Li₃H⁹⁺ as an irregular cluster: a lower bound from the local energy of a combination of Slater functions

An electron moves around these fixed nuclei, with positions (x, y, z) in bohr:
  1: charge 1 at (−0.03, 0.2, 0.07)
  2: charge 3 at (0.05, −0.22, 0.03)
  3: charge 3 at (0.32, 0.14, −0.01)
  4: charge 3 at (−0.38, 0.08, −0.01)
E is the ground-state energy. In atomic units, without the constant repulsion between the nuclei, H = −∇²/2 + V, where V is the sum over the nuclei of −(charge)/(distance from the nucleus). Write Δ for ∇².
A variational calculation with many Gaussians gives E ≈ −20.274 (computed). The task is to prove a lower bound without a basis set.

Terms that are alike share a coefficient, and are written as sums:
  Σ is over all the nuclei
  Σ_A is over nucleus 1
  Σ_D is over nucleus 4
  Σ_K is over the pair (1, 3), 0.36 apart
  Σ_L is over the pair (1, 4), 0.38 apart
  Σ_M is over the pair (1, 2), 0.43 apart
  Σ_N is over the pair (2, 3), 0.45 apart
  Σ_O is over the pair (2, 4), 0.53 apart
  Σ_U is over the triple (1, 2, 4)
Inside a sum, a, b and d are the electron's distances from the first, second and third nucleus. So |∇a| = 1 and Δa = 2/a, and c = ∇a·∇b is the cosine of the angle between the directions to the two nuclei. Also r² = x² + y² + z².

For a positive function P, which may have cusps but no kink across a surface, the local energy of φ = P is
  W = Hφ/φ = V − ΔP/(2P).
For any state ψ, integration by parts gives ⟨ψ|H − W|ψ⟩ = ∫|∇ψ − ψ∇φ/φ|²/2 ≥ 0, so E ≥ inf W (Barta's inequality). If P is a linear combination of fixed functions, W ≥ a given bound is one linear constraint on the coefficients for each point, so the best bound comes from linear programs, and needs no integrals. Only a few constraints are active. Adding a multiple of f to P changes W at the rate ((V − W)f − Δf/2)/P. The sum of these rates, weighted by the active constraints' Lagrange multipliers, is the rate at which the best bound starts to change, so it gives the coefficient's sign. The exception is an f that outgrows P far away, as a negative coefficient would then make P negative. Limits are for ε → 0⁺. Where W diverges, the constraint is that its leading coefficient is not negative, and the rates are those of that coefficient. The rates use the printed coefficients. Multipliers and optimized values are only computed. The multipliers add up to 1, apart from those where W diverges, and negligible ones are left out. “Proved” means that P > 0 and W ≥ the bound were verified for all configurations by interval arithmetic on boxes, with 1/r as a coordinate far away, and with each pole bounded through its coefficient. Proved bounds are rounded down, and the gaps and their percentages come from the bounds and E as printed.

Far away, W tends to −k²/2 if P falls off as exp(−kr), so the bound can only approach E if k ≤ √(−2E) ≈ 6.37. Start with equal orbitals on all the nuclei, P = Σ(exp(−5.8a)). At a nucleus, W has a pole with coefficient 5.8/P minus the charge. For one nucleus of each kind:
  nucleus 1: P ≈ 1.315, coefficient 3.411
  nucleus 2: P ≈ 1.203, coefficient 1.821
  nucleus 3: P ≈ 1.211, coefficient 1.789
  nucleus 4: P ≈ 1.176, coefficient 1.932
No pole is negative, and E ≥ −29 is proved, which leaves a gap of 8.7 to the computed E. W is lowest at (0.12, −0.01, −0.01), 0.22 from nucleus 2, which is constraint (1).

Each new term comes from a scan of simple ones, with exponents and constants sized from the variational calculation. Every candidate in turn is added, with all the coefficients roughly optimized, and is set aside if that fails or makes them very large. One of the rest is picked by how close its bound comes to the computed E, with a penalty for a long formula. The other candidates shown are sampled afterwards, favouring those that gain, but leaving out any that beat it or nearly tie. Pairs of the candidates shown are tried too, though some may be skipped. A pair is kept only if it looks clearly better than those tried that include the term picked and have no tiny coefficient. The search also tries dropping a term that it added earlier. These tries are reported only when they are adopted.

Round 1. About 190 candidates are tried for a term βf, including these:
  f = Σ_A(a exp(−5.8a)), Δf = Σ_A((2/a − 23.2 + 33.64a) exp(−5.8a)). It outgrows P far away, so β ≥ 0.
  f = Σ_M(ab exp(−5a − 5b)), Δf = Σ_M((2a/b + 2b/a − 10a(2 + c) − 10b(2 + c) + 2c + 50ab(1 + c)) exp(−5a − 5b)).
  f = exp(−10√(0.3 + r²)), Δf = (100r²/(0.3 + r²) + 10r²/((0.3 + r²)√(0.3 + r²)) − 30/√(0.3 + r²)) exp(−10√(0.3 + r²)).
  f = Σ_A(a³ exp(−5.8a)), Δf = Σ_A((12a − 46.4a² + 33.64a³) exp(−5.8a)). It outgrows P far away, so β ≥ 0.
With all the coefficients optimized again:
  f | rate at (1) | best β | bound
  Σ_A(a exp(−5.8a)) | 0.47 | 4.5 | −27.8
  Σ_M(ab exp(−5a − 5b)) | 0.12 | 29 | −26.3
  exp(−10√(0.3 + r²)) | 0.086 | 120 | −24.5
  Σ_A(a³ exp(−5.8a)) | −0.10 | no gain (meaning under about 1% of what is left to gain)
Keep exp(−10√(0.3 + r²)), so that P = Σ(exp(−5.8a)) + β exp(−10√(0.3 + r²)).
With β = 120, E ≥ −24.6 is proved, which leaves a gap of 4.3.
At the optimum, the active constraints are:
  (1) (0.24, −0.01, 0.03), 0.17 from nucleus 3: multiplier 0.56
  (2) (−0.02, −0.07, −0.72), 0.77 from nucleus 2: multiplier 0.44

Round 2. About 190 candidates are tried for a term γf, including these:
  f = Σ_U(exp(−2a − 2b − 2d)).
  f = Σ_N((a − b) exp(−5.8a)), Δf = Σ_N((2/a − 11.6(a − b)/a − 2/b + 11.6(c − 1) + 33.64(a − b)) exp(−5.8a)).
  f = Σ_K(b exp(−5.8a)), Δf = Σ_K((2/b − 11.6b/a + 33.64b − 11.6c) exp(−5.8a)). It outgrows P far away, so on its own it needs γ ≥ 0.
  f = Σ_L(ab exp(−2.9a − 2.9b)), Δf = Σ_L((2a/b + 2b/a − 5.8a(2 + c) − 5.8b(2 + c) + 2c + 16.82ab(1 + c)) exp(−2.9a − 2.9b)). It outgrows P far away, so on its own it needs γ ≥ 0.
  f = Σ_M((a + b) exp(−2.9a − 2.9b)), Δf = Σ_M((2/a − 5.8(a + b)/a + 2/b − 5.8(a + b)/b − 11.6(1 + c) + 16.82(1 + c)(a + b)) exp(−2.9a − 2.9b)). It outgrows P far away, so on its own it needs γ ≥ 0.
  f = Σ_N(exp(−2.9a − 2.9b)), Δf = Σ_N((−5.8/a − 5.8/b + 16.82(1 + c)) exp(−2.9a − 2.9b)).
  f = Σ_M((a − b)² exp(−2.9a − 2.9b)), Δf = Σ_M((4(a − b)/a − 5.8(a − b)²/a − 4(a − b)/b − 5.8(a − b)²/b + 4(1 − c) + 16.82(1 + c)(a − b)²) exp(−2.9a − 2.9b)).
With all the coefficients optimized again:
  f | rates at (1), (2) | weighted sum | best γ | bound
  Σ_U(exp(−2a − 2b − 2d)) | −0.54, 0.53 | −0.069 | no gain
  Σ_N((a − b) exp(−5.8a)) | 2.4, 0.17 | 1.4 | 0.52 | −23.8
  Σ_K(b exp(−5.8a)) | −0.91, 0.89 | −0.12 | no gain
  Σ_L(ab exp(−2.9a − 2.9b)) | −0.053, 1.4 | 0.59 | 0.58 | −24.4
  Σ_M((a + b) exp(−2.9a − 2.9b)) | −0.16, 2.6 | 1.1 | 0.19 | −24.4
  Σ_N(exp(−2.9a − 2.9b)) | 4.0, 0.78 | 2.6 | 0.30 | −24.0
  Σ_M((a − b)² exp(−2.9a − 2.9b)) | −0.28, −0.047 | −0.18 | −4.6 | −23.9
Some of their pairs, including the one that looked best, as γf + δg:
  f | g | best γ, δ | bound
  Σ_N((a − b) exp(−5.8a)) | Σ_M((a − b)² exp(−2.9a − 2.9b)) | 0.23, −3.5 | −23.6
  Σ_K(b exp(−5.8a)) | Σ_M((a + b) exp(−2.9a − 2.9b)) | −0.97, 1.7 | −24.0
  Σ_U(exp(−2a − 2b − 2d)) | Σ_N(exp(−2.9a − 2.9b)) | 1.7, 2.1 | −23.0
  Σ_N((a − b) exp(−5.8a)) | Σ_L(ab exp(−2.9a − 2.9b)) | 0.51, 0.37 | −23.7
Keep Σ_U(exp(−2a − 2b − 2d)) and Σ_N(exp(−2.9a − 2.9b)), so that P = Σ(exp(−5.8a)) + β exp(−10√(0.3 + r²)) + γ Σ_U(exp(−2a − 2b − 2d)) + δ Σ_N(exp(−2.9a − 2.9b)).
With δ = 2, γ = 1.7 and β = 60, E ≥ −23.1 is proved, which leaves a gap of 2.8.
At the optimum, the active constraints are:
  (1) (0.19, 0.23, −0.01), 0.16 from nucleus 3: multiplier 0.51
  (2) (−0.33, −0.28, 0.01), 0.36 from nucleus 4: multiplier 0.49

Round 3. So far k = 5.8. Try other values in P = Σ(exp(−ka)) + β exp(−10√(0.3 + r²)) + γ Σ_U(exp(−ka/3 − kb/3 − kd/3)) + δ Σ_N(exp(−0.5ka − 0.5kb)), with k/3 rounded up to two digits, optimizing the coefficients for each:
  k = 4.5: −25.98
  k = 5: −23.75
  k = 5.5: −23.01
  k = 5.8: −23.00
  k = 5.9: −23.09
  k = 6.3: −24.18
So k stays at 5.8.

Round 4. About 190 candidates are tried for a term ηf, including these:
  f = Σ_L(a exp(−5.8b)), Δf = Σ_L((2/a − 11.6a/b + 33.64a − 11.6c) exp(−5.8b)). It outgrows P far away, so η ≥ 0.
  f = Σ_K((b − a) exp(−5.8b)), Δf = Σ_K((−2/a + 2/b − 11.6(b − a)/b + 11.6(c − 1) + 33.64(b − a)) exp(−5.8b)).
  f = Σ_M((b − a) exp(−5.8b)), Δf = Σ_M((−2/a + 2/b − 11.6(b − a)/b + 11.6(c − 1) + 33.64(b − a)) exp(−5.8b)).
  f = Σ_K((a − b) exp(−5.8a)), Δf = Σ_K((2/a − 11.6(a − b)/a − 2/b + 11.6(c − 1) + 33.64(a − b)) exp(−5.8a)).
  f = Σ_O((a + b) exp(−2.9a − 2.9b)), Δf = Σ_O((2/a − 5.8(a + b)/a + 2/b − 5.8(a + b)/b − 11.6(1 + c) + 16.82(1 + c)(a + b)) exp(−2.9a − 2.9b)). It outgrows P far away, so η ≥ 0.
  f = Σ_O((a + b)² exp(−2.9a − 2.9b)), Δf = Σ_O((4(a + b)/a − 5.8(a + b)²/a + 4(a + b)/b − 5.8(a + b)²/b + 4(1 + c) − 23.2(1 + c)(a + b) + 16.82(1 + c)(a + b)²) exp(−2.9a − 2.9b)). It outgrows P far away, so η ≥ 0.
With all the coefficients optimized again:
  f | rates at (1), (2) | weighted sum | best η | bound
  Σ_L(a exp(−5.8b)) | −0.080, 0.67 | 0.29 | 0.34 | −22.92
  Σ_K((b − a) exp(−5.8b)) | 2.2, −0.012 | 1.1 | 0.74 | −22.51
  Σ_M((b − a) exp(−5.8b)) | 0.079, 0.25 | 0.16 | 0.63 | −22.91
  Σ_K((a − b) exp(−5.8a)) | 2.2, 0.085 | 1.2 | 1.8 | −22.15
  Σ_O((a + b) exp(−2.9a − 2.9b)) | −0.32, 1.5 | 0.57 | 0.20 | −22.91
  Σ_O((a + b)² exp(−2.9a − 2.9b)) | −0.26, 0.75 | 0.23 | no gain
Keep Σ_K((a − b) exp(−5.8a)), so that P = Σ(exp(−5.8a)) + β exp(−10√(0.3 + r²)) + γ Σ_U(exp(−2a − 2b − 2d)) + δ Σ_N(exp(−2.9a − 2.9b)) + η Σ_K((a − b) exp(−5.8a)).
With η = 1.8, δ = 3, γ = 5 and β = 40, E ≥ −22.19 is proved, which leaves a gap of 1.9.
At the optimum, the active constraints are:
  (1) (0.19, 0.24, −0.3), 0.33 from nucleus 3: multiplier 0.56
  (2) (−0.24, −0.39, −0.14), 0.38 from nucleus 2: multiplier 0.44
  (3) (ε − 0.03, 0.2, 0.07), on nucleus 1: the coefficient of 1/ε in W, multiplier 0.15

Round 5. About 190 candidates are tried for a term ζf, including these:
  f = Σ_D(a² exp(−10a)), Δf = Σ_D((6 − 60a + 100a²) exp(−10a)).
  f = Σ_D(a² exp(−20a)), Δf = Σ_D((6 − 120a + 400a²) exp(−20a)).
  f = Σ_O(ab exp(−2.9a − 2.9b)), Δf = Σ_O((2a/b + 2b/a − 5.8a(2 + c) − 5.8b(2 + c) + 2c + 16.82ab(1 + c)) exp(−2.9a − 2.9b)). It outgrows P far away, so ζ ≥ 0.
  f = Σ_N((a − b)² exp(−2.9a − 2.9b)), Δf = Σ_N((4(a − b)/a − 5.8(a − b)²/a − 4(a − b)/b − 5.8(a − b)²/b + 4(1 − c) + 16.82(1 + c)(a − b)²) exp(−2.9a − 2.9b)).
  f = exp(−5.8√(0.3 + r²)), Δf = (33.64r²/(0.3 + r²) + 5.8r²/((0.3 + r²)√(0.3 + r²)) − 17.4/√(0.3 + r²)) exp(−5.8√(0.3 + r²)).
With all the coefficients optimized again:
  f | rates at (1), (2), (3) | weighted sum | best ζ | bound
  Σ_D(a² exp(−10a)) | −0.0085, 0.0011, −0.0017 | −0.0045 | no gain
  Σ_D(a² exp(−20a)) | −0.00013, −0.0017, −0.000038 | −0.00083 | −32 | −22.13
  Σ_O(ab exp(−2.9a − 2.9b)) | 0.075, 0.28, −0.0080 | 0.16 | 4.3 | −21.76
  Σ_N((a − b)² exp(−2.9a − 2.9b)) | −0.0017, 0.042, −0.00022 | 0.017 | no gain
  exp(−5.8√(0.3 + r²)) | 0.14, 0.16, −0.017 | 0.15 | 7.0 | −21.60
Keep exp(−5.8√(0.3 + r²)), so that P = Σ(exp(−5.8a)) + β exp(−10√(0.3 + r²)) + γ Σ_U(exp(−2a − 2b − 2d)) + δ Σ_N(exp(−2.9a − 2.9b)) + η Σ_K((a − b) exp(−5.8a)) + ζ exp(−5.8√(0.3 + r²)).
With ζ = 7, η = 1.66, δ = 2, γ = 2.9 and β = 20, E ≥ −21.63 is proved, which leaves a gap of 1.4.

So far, P = Σ(exp(−5.8a)) + 20 exp(−10√(0.3 + r²)) + 2.9 Σ_U(exp(−2a − 2b − 2d)) + 2 Σ_N(exp(−2.9a − 2.9b)) + 1.66 Σ_K((a − b) exp(−5.8a)) + 7 exp(−5.8√(0.3 + r²))
gives E ≥ −21.63. The gap is 6.7% of the binding energy, −E.

The search went further. Those steps are left out, as each gained little or was not proved, but they did lead to a better bound. The best one proved is E ≥ −21.3, which leaves a gap of 1.0, and comes from
  P = Σ(exp(−5.8a)) + 105 exp(−10√(0.3 + r²)) + 2.7 Σ_U(exp(−2a − 2b − 2d)) + 2 Σ_N(exp(−2.9a − 2.9b)) + 1.6 Σ_K((a − b) exp(−5.8a)) + 7 exp(−5.8√(0.3 + r²)) − 6 exp(−10√(0.1 + r²)) − 40z² exp(−10√(0.1 + r²)).